Proving the ground-state spin of a square of two-orbital ions with seven electrons as the crystal field varies

The cluster has eight orbitals and seven electrons, with model parameters in eV:
- ions A, B, C and D: orbitals a and b at ε = 0, with a raised by 0.3; U = 3, J = 0.7
Each atom has Σ εᵢnᵢ + U Σ nᵢ↑nᵢ↓, plus Kanamori's (U − 5J/2)nᵢnⱼ − 2J Sᵢ·Sⱼ + J(c†ᵢ↑c†ᵢ↓cⱼ↓cⱼ↑ + h.c.) for each pair of its orbitals. The hopping −t Σσ (c†ᵢσ cⱼσ + h.c.) has t = 0.8 for A(a)–B(a), B(a)–C(a), C(a)–D(a) and A(a)–D(a).

Let H(λ) be this Hamiltonian with λ eV added to the levels of A(b), B(b), C(b) and D(b). E(S) is the finite model's lowest energy with seven electrons and total spin S. Which spin is lowest at each point of 0 ≤ λ ≤ 3?

Lower bounds are rounded down, intervals where the spin is proved are rounded inwards, and those that contain a crossing outwards. Percentages come from the printed intervals.

Values on a grid prove nothing in between, but each E is a minimum of functions linear in λ, and so is concave. It therefore lies above the chord through any two lower bounds, between their points, and below the straight line ⟨H(λ)⟩ of any one trial state, whose slope is that state's occupation of the raised orbitals. The lower bounds below come from verified Cholesky factorizations (the numbers of multiplets are 2352 for S = 1/2 and 1344 for S = 3/2; 28 s in all), and the lines from the lowest state at each point, rounded upwards.

λ | E(1/2) ≥ | line above E(1/2) | E(3/2) ≥ | line above E(3/2) | other spins ≥
0 | 1.7156 | 1.7157 + 4.0001λ | 1.6636 | 1.6637 + 4.0001λ | 1.7294
0.5 | 3.7156 | 1.7157 + 4.0001λ | 3.6636 | 1.6637 + 4.0001λ | 3.7294
0.7 | 4.4628 | 2.3568 + 3.0088λ | 4.4636 | 1.6637 + 4.0001λ | 4.5294
1 | 5.3651 | 2.3586 + 3.0066λ | 5.4457 | 2.4369 + 3.0089λ | 5.6162
1.8 | 7.7690 | 2.3627 + 3.0036λ | 7.8508 | 2.4427 + 3.0046λ | 8.0252
1.91 | 8.0994 | 2.3631 + 3.0034λ | 8.1092 | 4.1736 + 2.0606λ | 8.3561
2 | 8.3696 | 2.3635 + 3.0032λ | 8.2944 | 4.1832 + 2.0557λ | 8.6267
2.085 | 8.4704 | 6.1813 + 1.098λ | 8.4690 | 4.1916 + 2.0516λ | 8.8822
2.2 | 8.5961 | 6.2022 + 1.0882λ | 8.7046 | 4.2021 + 2.0467λ | 9.2279
3 | 9.2426 | 8.9624 + 0.0935λ | 10.1723 | 7.0044 + 1.056λ | 11.1034

The lines above E(1/2) from λ = 2.2 and 3 meet at λ ≈ 2.77491, at a height of 9.2219. The nearest rival chord, under E(3/2), is at 9.7593 there and clears both ends too, so S = 1/2 on that whole interval. Between λ = 2 and 1.91, the chord under E(1/2) minus the line 4.1832 + 2.0557λ above E(3/2) goes from 0.0750 to −0.010187, which gives S = 3/2 from 2 down to 1.921. Between λ = 1.91 and 2, the chord under E(3/2) minus the line 2.3631 + 3.0034λ above E(1/2) goes from 0.009606 to −0.0755, which gives S = 1/2 from 1.91 up to 1.9201. The points were chosen one at a time, each near the middle of a long stretch that was still open. Using every interval's chords and the lines from its two ends, they decide this much:

point added | proved | share of the range left open
0 and 3 | S = 3/2 on (0, 0.03); S = 1/2 on (2.67, 3) | 88%
2 | S = 3/2 on (0, 0.07) and (1.95, 2.06); S = 1/2 on (2.48, 3) | 77%
1 | S = 3/2 on (0, 0.14) and (1.93, 2.06); S = 1/2 on (0.9, 1.51) and (2.48, 3) | 53%
0.5 | S = 3/2 on (0, 0.57) and (1.93, 2.06); S = 1/2 on (0.86, 1.51) and (2.48, 3) | 38%
2.2 | S = 3/2 on (0, 0.57) and (1.93, 2.08); S = 1/2 on (0.86, 1.51) and (2.09, 3) | 24%
1.8 | S = 3/2 on (0, 0.57) and (1.93, 2.08); S = 1/2 on (0.86, 1.9) and (2.09, 3) | 11%
0.7 | S = 3/2 on (0, 0.696) and (1.921, 2.081); S = 1/2 on (0.7, 1.903) and (2.088, 3) | 0.97%
1.91 | S = 3/2 on (0, 0.6963) and (1.9206, 2.0812); S = 1/2 on (0.6994, 1.9201) and (2.0875, 3) | 0.33%
2.085 | S = 3/2 on (0, 0.6963) and (1.9206, 2.0862); S = 1/2 on (0.6994, 1.9201) and (2.0868, 3) | 0.14%

The quartet and the doublet cross somewhere in 0.6963 ≤ λ ≤ 0.6994. At λ = 0.7 their lines' slopes are 4.0001 and 3.0088, so raising λ favours the doublet. The doublet and the quartet cross somewhere in 1.9201 ≤ λ ≤ 1.9206. At λ = 1.91 their lines' slopes are 3.0034 and 2.0606, so raising λ favours the quartet. The quartet and the doublet cross somewhere in 2.0862 ≤ λ ≤ 2.0868. At λ = 2.085 their lines' slopes are 2.0516 and 1.098, so raising λ favours the doublet.